Weighted cluster bounds for the Kondo lattice model on the distorted diamond chain at n = 1

Spin-½ electrons move on an infinite one-dimensional lattice with sites A, B and C in each cell. Each site i also has a localized spin ½, labelled i′. Each cell's bonds, with the far end's cell offset in brackets, are of two types:
  α (strong sides): A–B, C–A(1), with t = 1
  β (weak sides): A–C, B–A(1), with t = 0.7
Coordination numbers are 4 for A, and 2 for B and C.

  H = −Σ_bonds t T_ij + Σ_sites J_K S_i·S_i′,

with T_ij = Σ_σ (c†_iσ c_jσ + h.c.) and S_i the spin at i. Here J_K = −4. There is n = 1 electron per site, and e is the ground-state energy per site. How well do clusters of 2 to 5 sites, and stars, bound e from below?

Bounds are rounded outwards (lower ones down, upper ones up), and levels are rounded down unless marked “about”. Gaps and percentages come from the printed numbers.

Single bonds. Sharing each site's terms equally among its bonds writes H as a sum of two-site operators h.
  α, 2 per cell (1 = A, 2 = B): h = −T_12 − S_1·S_1′ − 2 S_2·S_2′. With N = 0 to 4 electrons the lowest levels are 0, −0.375 − 0.125√65 ≥ −1.3828, −2.2384, −0.375 − 0.125√65 ≥ −1.3828 and 0.
  β, 2 per cell (1 = A, 2 = C): h = −0.7 T_12 − S_1·S_1′ − 2 S_2·S_2′. The levels are 0, −0.375 − 0.025√809 ≥ −1.0861, −1.6894, −0.375 − 0.025√809 ≥ −1.0861 and 0.
The minima add, so e ≥ [2 × (−2.2384) + 2 × (−1.6894)]/3 ≥ −2.6186.

Stars. Give each site its own terms and half of each of its bonds. Its neighbours then enter through a single orbital 2, with hopping ½√(Σt²).
  A: Σt² = 2 × 1² + 2 × 0.7², so h = −√0.745 T_12 − 4 S_1·S_1′, with lowest levels 0, −0.5 − 0.05√398 ≥ −1.4975, −2.1276, −0.5 − 0.05√398 ≥ −1.4975 and 0 for N = 0 to 4.
  B and C: Σt² = 1² + 0.7², so h = −√0.3725 T_12 − 4 S_1·S_1′, with lowest levels 0, −0.5 − 0.05√249 ≥ −1.2890, −1.6927, −0.5 − 0.05√249 ≥ −1.2890 and 0 for N = 0 to 4.
So e ≥ [−2.1276 + 2 × (−1.6927)]/3 ≥ −1.8377.

Upper bounds come from trial states. Uncorrelated sites, filled at random so as to minimize just the on-site terms, have energy −1. A Fermi sea among frozen local spins (a net spin of 0.33 per site) gives e ≤ −1.6159. Matrix-product states of bond dimension 16, 40 and 100 give e ≤ −1.6359, −1.6441 and −1.6446, the last with Sᶻ = 1 per cell. A gap is the distance from a lower bound to −1.6446, relative to the energy −1 + 1.6446 = 0.6446 gained over the uncorrelated sites.

Anderson's clusters. Averaging a ground state over the lattice's symmetries keeps its energy and gives equivalent terms equal means. The equivalent sites are B ~ C. So if a cluster operator h has the same total coefficient, for each type of term, as one cell of H, then 3e = ⟨h⟩, which is at least the lowest level λ of h over all sectors of particle number and Sᶻ. Particle–hole symmetry makes a chemical potential unnecessary. A cluster's means refer to the lowest state of h, or to a mixture if there are several. The table gives the lower bound on e when each total is shared equally, and when the shares are optimized. Sites are named by position, so B1 is site B of cell 1.
row | sites | shape | bonds | largest sector | equal weights | optimized | gap | seconds
(a) | A0 B0 C0 | path | 1α 1β | 56 | −2.1478 | −2.1264 | 75% | <0.1
(b) | A0 B0 A1 | path | 1α 1β | 56 | −2.0817 | −2.0674 | 66% | <0.1
(c) | A0 B0 C0 A1 | 4-ring | 2α 2β | 346 | −1.8363 | −1.8363 | 30% | <0.1
(d) | A0 B0 C0 A1 B1 | 4-ring, one dangling site | 3α 2β | 2252 | −1.7992 | −1.7503 | 16% | 3

Number the sites as listed, from 1. Row (a) has bonds α 12, β 13. Its optimized weights round to
  h = −2 T_12 − 1.4 T_13 − 4 S_1·S_1′ − 6.6 S_2·S_2′ − 1.4 S_3·S_3′.
With 0, 1, 2, … electrons the lowest levels are about 0.00, −3.62, −5.89, −6.379, −5.89, −3.62, 0.00. The proved minimum gives e ≥ −6.3792/3 = −2.1264.

Row (b) has bonds α 12, β 23. In its certificate, h is the sum over rows of the coefficient times the average of the operators.
operators | equal share | mean at equal shares (uncertified) | optimized coefficient, rounded
S_i·S_i′ on A, total −4:
  S_1·S_1′ | 1/2 | 0.16 | −3.62
  S_3·S_3′ | 1/2 | 0.20 | −0.38
The terms that leave no choice add −2 T_12 − 1.4 T_23 − 8 S_2·S_2′.
The levels are about 0.00, −3.87, −5.98, −6.202, −5.98, −3.87, 0.00. The proved minimum gives e ≥ −6.2022/3 = −2.0674. Equal weights let ⟨S_3·S_3′⟩ exceed ⟨S_1·S_1′⟩ by 0.04, and the optimum brings both to about 0.17.

Reweighting (b) gains 0.0143, or 3.3% of its gap at equal weights.

The gap 0.4228 of (b) splits among the terms of H by the difference of their uncertified means:
term | coefficient per site | mean in the bound | in the best trial state | part of the gap
T_ij on α bonds | −2/3 | 1.3861 | 1.0155 | 0.247
T_ij on β bonds | −7/15 | 1.1375 | 0.5164 | 0.290
S_i·S_i′ on A | −4/3 | 0.1749 | 0.1519 | 0.031
S_i·S_i′ on B and C | −8/3 | 0.1422 | 0.1966 | −0.145

Result: −1.7503 ≤ e ≤ −1.6446, a gap of 16%. The lower bound comes from row (d), by a separate certificate that is not shown. The best mean-field energy found, −1.6159, is too high by 0.0287 to 0.1344.